Two-electron density-matrix bounds for H₂BNCO with B–H at 1.7 Å, (10e, 10o)

The model geometry is planar C2v, with these bond lengths in Å: C–O 1.17; C–N 1.20; B–N 1.41; each B–H 1.20. Angles: O–C–N 180°, C–N–B 180°, H1–B–N 119°. From there B–H1 and B–H2 are set to 1.7 Å, the pieces moving rigidly. H is the Coulomb Hamiltonian of 10 electrons in the 10 natural orbitals of a ¹A₁ CASSCF/cc-pVDZ solution, with 9 inner orbitals (8 a₁, 1 b₂) kept full. This finite model is defined by its integrals in double precision, and its lower bounds say nothing about the continuum.

Orbitals (C2v labels; main atomic weights; outer means beyond the valence shells):
1 (b₁): π(C–O, C–N); C 2p 38%, N 2p 38%
2 (b₂): mixed; N 2p 65%, O 2p 17%
3 (b₁): mixed π; O 2p 57%, N 2p 35%
4 (a₁): σ(B–H); H 1s 45%, B 2s 36%
5 (b₂): σ(B–H); H 1s 58%, B 2p 36%
6 (a₁): σ*(B–H); H 1s 55%, B 2s 33%
7 (b₂): σ*(B–H); B 2p 44%, H 1s 38%
8 (b₁): π*(C–O, C–N); C 2p 58%, O 2p 20%
9 (b₂): in-plane π*(C–O, C–N); C 2p 43%, N 2p 27%
10 (b₁): partly outer

The determinant Φ with occupations |2222200000⟩ lies at −192.9455 hartree. E is H's lowest singlet eigenvalue, in millihartree (mEh) from there, and −E will be called the correlation energy. How closely does each positivity condition bound E, and what does it forbid?

Energy bounds are rounded outwards (lower ones down, upper ones up). The gaps and percentages that follow come from the printed numbers, and are rounded down where marked ≥.

⟨H⟩ is linear in the one- and two-electron density matrices (the moments), so its minimum under conditions that every state obeys is a lower bound, here certified in interval arithmetic. The minimizing moments are called the optimum. With annihilators a, occupations n = a†a and their total N, ⟨B†B⟩ ≥ 0 for any linear combination B of monomials aa (D), a†a† (Q) or a†a (G). For aaa (T1) or a†aa (T2), the three-electron terms cancel in ⟨B†B + BB†⟩ ≥ 0. The moments are spin-invariant, and obey the sum rules ⟨X(N − 10)⟩ = ⟨XS_z⟩ = 0 for X = 1 or a†a. So the 10 electrons form 15 singlet and 30 triplet pairs, as do the 10 holes. The 806 distinct moments fill blocks of these sizes.
operators | A₁ | A₂ | B₁ | B₂
D, Q, spin 0 | 23 | 16 | 8 | 8
D, Q, spin 1 | 13 | 16 | 8 | 8
G, spin 0 | 36 | 32 | 16 | 16
G, spin 1 | 36 | 32 | 16 | 16
T1, spin 1/2 | 66 | 64 | 100 | 100
T1, spin 3/2 | 24 | 32 | 32 | 32
T2, spin 1/2 | 200 | 192 | 304 | 304
T2, spin 3/2 | 90 | 96 | 132 | 132

H couples Φ by V = 134 mEh to a function with occupations |2221111000⟩ that lies Δ = 1102 above it, so those two alone reach about Δ/2 − √(V² + Δ²/4) = −16. Full CI (5,068 ¹A₁ functions) gives a state Ψ with the leading weights |2222200000⟩ 0.888, |2221111000⟩ 0.024, |2222020000⟩ 0.014, |2220220000⟩ 0.010, |2202200200⟩ 0.0090, |2112200110⟩ 0.0076 and occupations 1.978, 1.962, 1.959, 1.944, 1.923, 0.082, 0.052, 0.051, 0.038, 0.012. Ψ proves E ≤ −133.351 and is numerically exact, so a lower bound's gap to that is its own slack. Among cheaper upper bounds, CISD (111 functions) gives −121.6, CISDT (555 functions) gives −123.4 and CISDTQ (1,745 functions) gives −132.85.

In the ladder, Pauli caps each spin orbital at one electron. An eigenvalue is the least value of a condition's mean square over B with coefficients of norm 1, and the last column has those below −10⁻⁵ of the next two conditions, at each optimum.
conditions | E ≥ | gap | gap over −E | seconds | eigenvalues
D | −5475 | 5341.649 | 4006% | 0.4 | Q −4.0, G −20
D+Pauli | −4208 | 4074.649 | 3056% | 0.4 | Q −1.0, G −5.8
DQ | −1525 | 1391.649 | 1044% | 0.4 | G −3.7, T1 −0.50
DG | −150.62 | 17.269 | 13% | 0.5 | Q −0.031, T1 −0.031
DQG | −145.97 | 12.619 | 9.5% | 0.7 | T1 −0.0097, T2 −0.021
DQG+T1 | −138.21 | 4.859 | 3.6% | 1.4 | T2 −0.0092
DQG+T2 | −133.818 | 0.467 | 0.35% | 9.2 | T1 −0.00003
DQG+T1+T2 | −133.815 | 0.464 | 0.35% | 10 | –

D alone lets orbital 4 [σ(B–H)] hold 4.29 electrons, and Pauli closes 24% of the D gap.

The D+Pauli optimum violates Q, for example on orbital 4 [σ(B–H)]. For B = a†₄↑a†₄↓, B†B = (1−n₄↑)(1−n₄↓) = 1 − n₄↑ − n₄↓ + n₄↑n₄↓ has the mean 0.014 in Ψ, but −0.943 in that optimum. In all, Q closes 66% of the D+Pauli gap. Imposing this inequality alone gives E ≥ −4044, or 6.1% of the gain from Q.

The DQ optimum violates G, for example on orbitals 2 [mixed] and 6 [σ*(B–H)]. For B = a†₂↑a₆↑, B†B = (1−n₂↑)n₆↑ = n₆↑ − n₂↑n₆↑ has the mean 0.001 in Ψ, but −0.963 in that optimum. In all, G closes 99.1% of the DQ gap. Imposing this inequality alone gains next to nothing. All of G on these 2 orbitals gains next to nothing.

The DG optimum violates Q, for example on orbitals 1 [π(C–O, C–N)], 3 [mixed π] and 8 [π*(C–O, C–N)]. Take B₁ = a†₈↑a†₈↓, B₂ = a†₃↑a†₃↓ and B₃ = a†₁↑a†₁↓.
rounded mean of | Ψ | DG
B₁†B₁ = (1−n₈↑)(1−n₈↓) = 1 − n₈↑ − n₈↓ + n₈↑n₈↓ | 0.965 | 0.965
B₂†B₂ = (1−n₃↑)(1−n₃↓) = 1 − n₃↑ − n₃↓ + n₃↑n₃↓ | 0.012 | 0.012
B₃†B₃ = (1−n₁↑)(1−n₁↓) = 1 − n₁↑ − n₁↓ + n₁↑n₁↓ | 0.005 | 0.011
B₁†B₂ = a₈↓a₈↑a†₃↑a†₃↓ = a†₃↑a†₃↓a₈↓a₈↑ | −0.098 | −0.114
B₁†B₃ = a₈↓a₈↑a†₁↑a†₁↓ = a†₁↑a†₁↓a₈↓a₈↑ | −0.066 | −0.101
B₂†B₃ = a₃↓a₃↑a†₁↑a†₁↓ = a†₁↑a†₁↓a₃↓a₃↑ | 0.007 | 0.001
For B = B₁ + 4B₂ + 4B₃, the last column gives ⟨B†B⟩ = 0.965 + 16×0.012 + 16×0.011 − 8×0.114 − 8×0.101 + 32×0.001 = −0.355, against 0.149 in Ψ. In all, Q closes 27% of the DG gap. Imposing this 3×3 block alone gives E ≥ −149.79, or 18% of the gain from Q. All of Q on these 3 orbitals gives E ≥ −149.56, or 23% of that gain.

The DQG optimum violates T1, for example on orbitals 1 [π(C–O, C–N)], 4 [σ(B–H)] and 10 [partly outer]. For B = a₁₀↑a₄↑a₁↑ (braces are anticommutators), {B†, B} = n₁↑n₄↑n₁₀↑ + (1−n₁↑)(1−n₄↑)(1−n₁₀↑) = 1 − n₁↑ − n₄↑ − n₁₀↑ + n₁↑n₄↑ + n₁↑n₁₀↑ + n₄↑n₁₀↑ has the mean 0.003 in Ψ, but −0.002 in that optimum. In all, T1 closes 61% of the DQG gap. Imposing this inequality alone gains next to nothing. All of T1 on these 3 orbitals gains next to nothing.

The DQG optimum violates T2, for example on orbitals 2 [mixed], 4, 5 [σ(B–H)] and 6, 7 [σ*(B–H)]. Take B₁ = a†₂↑a₇↑a₅↑ and B₂ = a†₂↑a₆↑a₄↑.
rounded mean of | Ψ | DQG
{B₁†, B₁} = (1−n₂↑)n₅↑n₇↑ + n₂↑(1−n₅↑)(1−n₇↑) = n₂↑ − n₂↑n₅↑ − n₂↑n₇↑ + n₅↑n₇↑ | 0.0259 | 0.0300
{B₂†, B₂} = (1−n₂↑)n₄↑n₆↑ + n₂↑(1−n₄↑)(1−n₆↑) | 0.0083 | 0.0013
{B₁†, B₂} = [(1−n₂↑) + n₂↑]a†₅↑a†₇↑a₆↑a₄↑ = a†₅↑a†₇↑a₆↑a₄↑ | 0.0122 | 0.0113
In the last column the cross term's size exceeds the Cauchy–Schwarz limit √(0.0300×0.0013) = 0.0062. For B = B₁ − 2B₂, ⟨B†B + BB†⟩ = 0.0300 + 4×0.0013 − 4×0.0113 = −0.0100, against 0.0103 in Ψ. In all, T2 closes 96% of the DQG gap. Imposing this 2×2 block alone gives E ≥ −145.95, or 0.2% of the gain from T2. All of T2 on these 5 orbitals gives E ≥ −144.79, or 9.7% of that gain.

The DQG+T1 optimum violates T2, for example on orbitals 1 [π(C–O, C–N)], 3 [mixed π], 8 [π*(C–O, C–N)] and 10 [partly outer]. Take B₁ = a†₁↓a₁₀↑a₈↑, B₂ = a†₁₀↓a₈↑a₁↑, B₃ = a†₁₀↓a₁₀↑a₃↑ and B₄ = a†₁₀↓a₁₀↑a₁↑.
rounded mean of | Ψ | DQG+T1
{B₁†, B₁} = (1−n₁↓)n₈↑n₁₀↑ + n₁↓(1−n₈↑)(1−n₁₀↑) = n₁↓ − n₁↓n₈↑ − n₁↓n₁₀↑ + n₈↑n₁₀↑ | 0.966130 | 0.966727
{B₂†, B₂} = n₁↑n₈↑(1−n₁₀↓) + (1−n₁↑)(1−n₈↑)n₁₀↓ | 0.016770 | 0.016318
{B₃†, B₃} = n₃↑n₁₀↑(1−n₁₀↓) + (1−n₃↑)(1−n₁₀↑)n₁₀↓ | 0.003701 | 0.003324
{B₄†, B₄} = n₁↑n₁₀↑(1−n₁₀↓) + (1−n₁↑)(1−n₁₀↑)n₁₀↓ | 0.002852 | 0.002579
{B₁†, B₂} = [n₈↑ + (1−n₈↑)]a†₁₀↑a†₁₀↓a₁↓a₁↑ = a†₁₀↑a†₁₀↓a₁↓a₁↑ | −0.021986 | −0.023515
{B₁†, B₃} = [n₁₀↑ + (1−n₁₀↑)]a†₈↑a†₁₀↓a₃↑a₁↓ = a†₈↑a†₁₀↓a₃↑a₁↓ | −0.033519 | −0.034226
{B₁†, B₄} = −[n₁₀↑ + (1−n₁₀↑)]a†₈↑a†₁₀↓a₁↓a₁↑ = −a†₈↑a†₁₀↓a₁↓a₁↑ | −0.005251 | −0.005375
{B₂†, B₃} = [(1−n₁₀↓) + n₁₀↓]a†₁↑a†₈↑a₁₀↑a₃↑ = a†₁↑a†₈↑a₁₀↑a₃↑ | 0.005805 | 0.005506
{B₂†, B₄} = [n₁↑(1−n₁₀↓) − (1−n₁↑)n₁₀↓]a†₈↑a₁₀↑ = (n₁↑ − n₁₀↓)a†₈↑a₁₀↑ | 0.001726 | 0.001521
{B₃†, B₄} = [n₁₀↑(1−n₁₀↓) − (1−n₁₀↑)n₁₀↓]a†₃↑a₁↑ = (n₁₀↑ − n₁₀↓)a†₃↑a₁↑ | −0.000518 | −0.000798
For B = B₁ − 10B₂ + 29B₃ + 16B₄, the last column gives ⟨B†B + BB†⟩ = 0.966727 + 100×0.016318 + 841×0.003324 + 256×0.002579 + 20×0.023515 − 58×0.034226 − 32×0.005375 − 580×0.005506 − 320×0.001521 − 928×0.000798 = −0.053317, against 0.413445 in Ψ. In all, T2 closes 90% of the DQG+T1 gap. Imposing this 4×4 block alone gains next to nothing. All of T2 on these 4 orbitals gives E ≥ −137.99, or 5.0% of the gain from T2.

The optima's moments, here and above, are uncertified. In this selection, n with no arrow counts both spins, and S is an orbital's spin.
rounded mean of | Ψ | DQG+T1+T2 | DQG+T1 | DQG | DQ
n₁ | 1.978 | 1.978 | 1.977 | 1.972 | 1.057
n₂ | 1.962 | 1.961 | 1.958 | 1.957 | 1.011
n₃ | 1.959 | 1.958 | 1.955 | 1.955 | 1.089
n₄ | 1.944 | 1.944 | 1.942 | 1.939 | 1.000
n₅ | 1.923 | 1.922 | 1.920 | 1.919 | 1.000
n₆ | 0.082 | 0.082 | 0.084 | 0.085 | 1.000
n₇ | 0.052 | 0.052 | 0.055 | 0.058 | 0.999
n₈ | 0.051 | 0.051 | 0.054 | 0.051 | 0.997
n₉ | 0.038 | 0.039 | 0.041 | 0.043 | 0.990
n₁₀ | 0.012 | 0.013 | 0.014 | 0.020 | 0.857
a†₆↑a†₆↓a₅↓a₅↑ | −0.119 | −0.119 | −0.120 | −0.134 | 0.003
a†₆↑a†₆↓a₄↓a₄↑ | −0.102 | −0.103 | −0.106 | −0.112 | 0.001
a†₈↑a†₈↓a₃↓a₃↑ | −0.098 | −0.098 | −0.100 | −0.100 | −0.138
S₄·S₅ | −0.020 | −0.020 | −0.020 | −0.014 | −0.007
S₆·S₇ | −0.019 | −0.019 | −0.019 | −0.015 | −0.001

So −133.815 ≤ E ≤ −133.351. CISD provably holds at least 121.6/145.97 ≥ 83.3% of the correlation energy by DQG, and 121.6/133.815 ≥ 90.8% by DQG+T1+T2.